Two spin-½ fermions in a double well, in one dimension

Two spin-½ fermions (ħ = m = 1) move in the continuum on the whole line, in the potential v(x) = −3 exp(−(x + 1)²/0.5625) − 3.5 exp(−(x − 1)²/0.5625). They have the Gaussian repulsion w(r) = exp(−4r²). E is the lowest singlet, and E′ the lowest triplet.

Bounds, including those on v and orbital energies, are rounded outwards (lower ones down, upper ones up). Gaps come from the printed numbers.

Cutting the line at ±6 with Neumann conditions can only lower E, and v ≥ −0.001 outside. With one or two particles out there, their repulsion dropped and the rest bounded as below, the energy is at least −2.181 − 0.001 = −2.182 or −2 × 0.001 = −0.002. So a lower bound for |x| < 6 holds on the whole line, up to −2.182.

Inside the cuts, orbitals 1 to 6 have energies of at least −2.181, −1.655, −0.181, 0.044, 0.105, 0.390. Dropping w gives E ≥ −2 × 2.181 = −4.362.

A preliminary trial state gives E ≤ −4.09. Bazley's inequality w ≥ P[P(w + c)⁻¹P]⁻¹P − c holds for any projection P and shift c > 0. If P keeps the orbital products with energy under the cutoff −4.09 + c, all others stay at or above −4.09, and a finite matrix gives the bound. For the orbitals (1,1) alone, ⟨w⟩ ≈ 0.344 would become 1/1.073 − 0.7 ≈ 0.232 at c = 0.7. The cutoff −3.39 keeps (1,1) and (1,2), where 1/(w + 0.7) ≈ [[1.073, −0.153], [−0.153, 1.161]]. From unrounded entries and orbital energies, H becomes [[−4.112, 0.125], [0.125, −3.658]], which gives −4.145. The best trial state's main configurations in the first eight orbitals have these uncertified weights.
orbitals | energy | in that matrix's lowest state | in the best trial state (hard-wall orbitals)
(1,1) | −2 × 2.181 = −4.362 | 0.9376 | 0.8849
(1,2) | −2.181 − 1.655 = −3.836 | 0.0624 | 0.0933
(2,2) | −2 × 1.655 = −3.310 | left out | 0.0189
(1,3) | −2.181 − 0.181 = −2.362 | left out | 0.0008
(3,3) | −2 × 0.181 = −0.362 | left out | 0.0004
(1,6) | −2.181 + 0.390 = −1.791 | left out | 0.0002
(1,4) | −2.181 + 0.044 = −2.137 | left out | 0.0002
all others | – | under 0.0005 | 0.0013

Rayleigh–Ritz with walls at ±6 gives upper bounds, and gaps are relative to w's effect, 0.263.
c | cutoff | Neumann states | lower | upper | gap | time
0.7 | −3.39 | 2 | −4.145 | −4.065 | 30% | 30 ms
2 | −2.09 | 5 | −4.113 | −4.089 | 9.1% | 30 ms
3 | −1.09 | 13 | −4.107 | −4.091 | 6.1% | 30 ms
5 | 0.91 | 34 | −4.1016 | −4.0953 | 2.4% | 30 ms
10 | 5.91 | 98 | −4.0995 | −4.0981 | 0.53% | 40 ms
30 | 25.91 | 335 | −4.099006 | −4.098977 | 0.011% | 0.11 s
So −4.099006 ≤ E ≤ −4.098977. Removing one particle leaves one particle in [−2.18083, −2.18082], costing 1.918147 to 1.918186.

The same method encloses the other state.
state | bound without w (inside the cuts) | main orbitals and weight | lower | upper | minus E
lowest triplet | −3.836 | (1,2), over 99% | −3.8241814 | −3.8241731 | [0.2747956, 0.2748329]

Other repulsions give:
w | E | E′ − E
0.1 exp(−4r²) | [−4.32800, −4.32799] | [0.49357, 0.49359]
0.25 exp(−4r²) | [−4.28049, −4.28048] | [0.44783, 0.44785]
0.5 exp(−4r²) | [−4.20964, −4.20962] | [0.37987, 0.37990]
1.5 exp(−4r²) | [−4.02328, −4.02323] | [0.20434, 0.20441]